Shooting with a truncated series for a quartic-plus-sextic potential in three dimensions

(a) A particle in three dimensions has H = −∇² + V with V = r⁶/4 + 9r⁴ (ħ²/2m = 1). E₀ is its lowest energy. Enclose E₀ with a few terms of a Taylor series.
(b) E₀ is its lowest energy with angular momentum ℓ = 1. The rest is as in (a).

(a) The ground state has no node, so work among radial states. Here ∇²ψ = ψ″ + 2ψ′/r, with weight r².

Solve (H − E)Pφ = 0 by a series P = Σcₙrⁿ with c₀ = 1, and cut it off, leaving (H − E)Pφ = Rφ. If P > 0 and R ≥ 0, Barta's inequality gives E₀ ≥ E. If R ≤ 0 up to a first zero of P, then Pφ cut off there is a trial state, and E₀ ≤ E.

With E = 7 and φ = e^(−9r²/4), n(n + 1)cₙ = (9n − 23/2)cₙ₋₂ − (81/4)cₙ₋₄ + 9cₙ₋₆ + (1/4)cₙ₋₈. So c₂ = (13/2)/6 = 13/12 and c₄ = (637/24 − 81/4)/20 = 151/480. Stopping there,
  P = 151r⁴/480 + 13r²/12 + 1 > 0
  R = 151r¹⁰/1920 + 1489r⁸/480 + 2323r⁶/640 + 83r⁴/192 ≥ 0
so E₀ ≥ 7.

With E = 17/2 and φ = e^(−7r²/4), n(n + 1)cₙ = (7n − 12)cₙ₋₂ − (49/4)cₙ₋₄ + 9cₙ₋₆ + (1/4)cₙ₋₈. So c₂ = 2/6 = 1/3 and c₄ = (16/3 − 49/4)/20 = −83/240. Stopping there,
  P(2) = 1 + 4/3 − 83/15 < 0
  −R = 83r¹⁰/960 + 727r⁸/240 − 7187r⁶/960 + 131r⁴/24 = r⁴(r² − 1)²(83r²/960 + 21441/7424) + (34969/111360)r⁴(r² − 535/187)² ≥ 0 up to r = 2
so E₀ ≤ 17/2 = 8.5.

So 7.00 ≤ E₀ ≤ 8.50, a gap of 19% of the zero-point energy. Numerically (uncertified) E₀ ≈ 7.968. On the same scale the lower bound misses it by 12%, and the upper by 6.7%.

(b) Writing ψ = rYf(r), with Y a spherical harmonic, makes f a radial function in 5 dimensions, with ∇²f = f″ + 4f′/r and weight r⁴.

With E = 13 and φ = e^(−5r²/2), n(n + 3)cₙ = (10n − 8)cₙ₋₂ − 25cₙ₋₄ + 9cₙ₋₆ + (1/4)cₙ₋₈. So c₂ = 12/10 = 6/5 and c₄ = (192/5 − 25)/28 = 67/140. Stopping there,
  P = 67r⁴/140 + 6r²/5 + 1 > 0
  R = 67r¹⁰/560 + 129r⁸/28 − 32r⁶/35 + 136r⁴/35 = (32/595)r⁴(r² − 17/2)² + 67r¹⁰/560 + 10837r⁸/2380 ≥ 0
so E₀ ≥ 13.

With E = 31/2 and φ = e^(−7r²/4), n(n + 3)cₙ = (7n − 12)cₙ₋₂ − (49/4)cₙ₋₄ + 9cₙ₋₆ + (1/4)cₙ₋₈. So c₂ = 2/10 = 1/5 and c₄ = (16/5 − 49/4)/28 = −181/560. Stopping there,
  P(2) = 1 + 4/5 − 181/35 < 0
  −R = 181r¹⁰/2240 + 1601r⁸/560 − 1923r⁶/320 + 881r⁴/280 = r⁴(r² − 1)²(181r²/2240 + 6731/2240) + (1/64)r⁴(r² − 18/7)² + 599r⁴/15680 ≥ 0 up to r = 2
so E₀ ≤ 31/2 = 15.5.

So 13.00 ≤ E₀ ≤ 15.50, a gap of 17% of the height above the bottom of the well. Numerically (uncertified) E₀ ≈ 14.927. On the same scale the lower bound misses it by 13%, and the upper by 3.8%.